Casimir inequalities for the spin-1 Heisenberg chain of linked isosceles triangles

Each cell n ∈ ℤ has spins aₙ, bₙ and cₙ of length 1 (ħ = 1), and

H = Σₙ [2 (aₙ·bₙ + bₙ·cₙ) + 4 aₙ·cₙ + cₙ·aₙ₊₁].

Bound the ground-state energy per cell, e, in exact rationals by adding angular momenta.

Bounds and percentage ranges are rounded outwards (lower ends down, upper ends up), but a fraction's decimal after ≈ is rounded to the nearest. The gap and percentages come from the printed bounds.

Averaged over n, let x = ⟨aₙ·bₙ + bₙ·cₙ⟩/2, y = ⟨aₙ·cₙ⟩ and z = ⟨cₙ·aₙ₊₁⟩, so that e = 4x + 4y + z. A block here is two groups of spins, with one coupling inside each and one between them. The pairs in a group of total length A add up to [A(A + 1) − Σs(s + 1)]/2, and groups of lengths A ≥ B have a scalar product in [−B(A + 1), AB]. A block's lowest level, averaged over its images under the lattice's symmetries, is a linear inequality on the means, and a linear program combines these.

Single bonds give x ≥ −2, y ≥ −2 and z ≥ −2, so e ≥ −8 − 8 − 2 = −18.

Blocks of three spins:
- With a₁ + c₁ of length 0, 1 or 2, b₁·(a₁ + c₁) + 2 a₁·c₁ is at least 0 − 4 = −4, −2 − 2 = −4 or −3 + 2 = −1, so x + y ≥ −2 (the last optimum had −4).
Then e = 4(x + y) + z ≥ −8 − 2 = −10. An optimal point is x = −1, y = −1, z = −2. Such blocks of four, five or six gain nothing in x, y and z alone.

Bring in the uncoupled p = ⟨bₙ·aₙ₊₁ + cₙ·bₙ₊₁⟩/2 and q = ⟨aₙ·aₙ₊₁ + cₙ·cₙ₊₁⟩/2, which must cancel in the end:
- With a₁ + b₁ + a₂ of length 0, 1, 2 or 3, 3 c₁·(a₁ + b₁ + a₂) + a₁·b₁ + a₁·a₂ + b₁·a₂ is at least 0 − 3 = −3, −6 − 2 = −8, −9 + 0 = −9 or −12 + 3 = −9, so 4x + 3y + 3z + p + q ≥ −9.
- With a₁ + b₁ of length 0, 1 or 2, −2 a₂·(a₁ + b₁) + a₁·b₁ is at least 0 − 2 = −2, −2 − 1 = −3 or −4 + 1 = −3, so x − 2p − 2q ≥ −3.
- c₁·(a₁ + a₂) ≥ −1×(2 + 1), so y + z ≥ −3.
Then e = 3(x + y) + (2/9)(4x + 3y + 3z + p + q) + (1/9)(x − 2p − 2q) + (1/3)(y + z) ≥ −6 − 2 − 1/3 − 1 = −28/3 ≈ −9.3333. An optimal point is x = −1/3, y = −5/3, z = −4/3, p = 1/3, q = 1.

All two-group blocks of up to six among seven consecutive spins (ordered a₁, b₁, c₁, a₂, …), with 12 unknowns, give e ≥ −904/97 ≈ −9.3196 from 9 inequalities, a separate certificate that is not printed. The uncoupled p and q were picked with hindsight, by trying subsets of the means in this program's certificate.

From above, take products of blocks in which two groups at full length are coupled to their least total spin. The projection theorem gives the moments, and a bond between blocks has their product. Periods of 1, 2 and 3 cells were searched.
- Single spins, repeated every cell: point a₁ up and b₁, c₁ down. Then x = (−1 + 1)/2 = 0, y = −1 and z = −1, so e ≤ −5.
- Pairs, repeated every cell: couple a₁ with c₁ to a singlet, so that ⟨a₁·c₁⟩ = −2; point b₁ up. Then x = 0, y = −2 and z = 0, so e ≤ −8.
- Up to five spins: nothing lower was found.

Numerically, locally translation-invariant density matrices on 7 spins certify e ≥ −8.581 (0.6 s for the best cluster tried), and a matrix-product state of bond dimension 32 certifies e ≤ −8.502 (1 s). The gap between the rational bounds −904/97 (from all two-group blocks) and −8 is 1.32, about 16% of |e| ≈ 8.502. By the numerical bounds, the rational lower bound's own error is 55 to 62% of that gap.

The matrix-product state has x = −0.5484, y = −1.3984, z = −0.7155, p = 0.1706 and q = 0.4777 (uncertified). Its excess over −28/3 is the sum of each inequality's slack times its multiplier:

inequality | slack | multiplier | product
x + y ≥ −2 | 0.0532 | 3 | 0.1596
4x + 3y + 3z + p + q ≥ −9 | 1.1130 | 2/9 | 0.2473
x − 2p − 2q ≥ −3 | 1.1550 | 1/9 | 0.1283
y + z ≥ −3 | 0.8861 | 1/3 | 0.2954

These products, from the rounded means, add up to 0.8306.